Testing a local energy checked on a grid for a quadratic-plus-quartic potential on the half-line

(a) A particle on the half-line x > 0, with ψ(0) = 0, has H = −d²/dx² + V with V = x⁴ − x²/4 (ħ²/2m = 1). E₀ is its lowest energy. Writing ψ = xf(x) makes f a radial function in 3 dimensions, with ∇²f = f″ + 2f′/x and weight x². Let C be the least value of Hξ/ξ at x = 1, 2 and 3, where ξ > 0 stands for f and has −ξ′/ξ = x². Prove or refute the claim E₀ ≥ C.
(b) As in (a), with V = 2x⁴ − x²/4 and −ξ′/ξ = 4x²/3.

Bounds are rounded outwards (lower ones down, upper ones up), and in the proof C is rounded towards E₀. Gaps and percentages come from the rounded numbers as printed.

(a) The local energy is x⁴ − x²/4 + 4x − x⁴ = 4x − x²/4, with the values
  x = 1: −1/4 + 4 = 15/4
  x = 2: −1 + 8 = 7
  x = 3: −9/4 + 12 = 39/4
so C = 15/4 = 3.75. But as x → 0 it tends to 0, which is lower, so Barta's inequality with ξ does not give C.

The state f = e^(−ax²/2) has ⟨xⁿ⁺²⟩/⟨xⁿ⟩ = (n + 3)/(2a), and kinetic energy 3a/2. So ⟨H⟩ = 3a/2 + 15/(4a²) − 3/(8a), which has a minimum near a = 1.66, and a = 3/2 gives E₀ ≤ 9/4 + 5/3 − 1/4 = 11/3 < 3.667. That is less than C, so the claim is false.

A valid lower bound. For real W(x), integrating ‖f′ + Wf‖² by parts gives H = A†A + U, with A = d/dx + W and U = V + div W − W², where div W = W′ + 2W/x (it is enough to treat f that vanish near x = 0). As A†A ≥ 0, E₀ ≥ inf U, and a number lies under U if the difference can be written with no negative term. With W = kx² + bx + a, U = (1 − k²)x⁴ − 2bkx³ − (2ak + b² + 1/4)x² + (4k − 2ab)x + 3b − a² + 2a/x, and inf U is largest near a = 0.175, b = 0.605 and k = 0.718. For W = 2x²/3 + 2x/3 + 3/20,
  div W = 8x/3 + 2 + 3/(10x) and W² = 4x⁴/9 + 8x³/9 + 29x²/45 + x/5 + 9/400
  U = 5x⁴/9 − 8x³/9 − 161x²/180 + 37x/15 + 791/400 + 3/(10x)
  x(U − 1401/400) = 5x⁵/9 − 8x⁴/9 − 161x³/180 + 37x²/15 − 61x/40 + 3/10 = (x − 1/2)²[(5/9)x(x − 6/5)² + (x − 13/12)² + 7/720] + 1/240 ≥ 0
so E₀ ≥ 1401/400 > 3.502.

So 3.502 ≤ E₀ ≤ 3.667, a gap of 4.6% of the zero-point energy (3.59). Numerically (uncertified) E₀ ≈ 3.5706. On the same scale the lower bound misses it by 1.9%, and the upper by 2.7%. C = 3.75 lies above the numerical E₀ by 5.0% of that scale.

(b) The local energy is 2x⁴ − x²/4 + 16x/3 − 16x⁴/9 = 2x⁴/9 − x²/4 + 16x/3, with the values
  x = 1: 2/9 − 1/4 + 16/3 = 191/36
  x = 2: 32/9 − 1 + 32/3 = 119/9
  x = 3: 18 − 9/4 + 16 = 127/4
so C = 191/36 > 5.30. But as x → 0 it tends to 0, which is lower, so Barta's inequality with ξ does not give C.

The state f = e^(−ax²/2) has ⟨xⁿ⁺²⟩/⟨xⁿ⟩ = (n + 3)/(2a), and kinetic energy 3a/2. So ⟨H⟩ = 3a/2 + 15/(2a²) − 3/(8a), which has a minimum near a = 2.12, and a = 2 gives E₀ ≤ 3 + 15/8 − 3/16 = 75/16 < 4.69. That is less than C, so the claim is false.

A valid lower bound. With W = bx² + a, U = (2 − b²)x⁴ − (2ab + 1/4)x² + 4bx − a² + 2a/x, and inf U is largest near a = 0.659 and b = 1.38. For W = 11x²/8 + 5/8,
  div W = 11x/2 + 5/(4x) and W² = 121x⁴/64 + 55x²/32 + 25/64
  U = 7x⁴/64 − 63x²/32 + 11x/2 − 25/64 + 5/(4x)
  x(U − 273/64) = 7x⁵/64 − 63x³/32 + 11x²/2 − 149x/32 + 5/4 = (x − 2/3)²[(x − 2)²(7x/64 + 7/12) + 7x/96 + 95/256] + (2075/6912)(x − 2/5)² ≥ 0
so E₀ ≥ 273/64 > 4.26.

So 4.26 ≤ E₀ ≤ 4.69, a gap of 9.3% of the zero-point energy (4.61). Numerically (uncertified) E₀ ≈ 4.607. On the same scale the lower bound misses it by 7.5%, and the upper by 1.8%. C ≈ 5.306 lies above the numerical E₀ by 15% of that scale.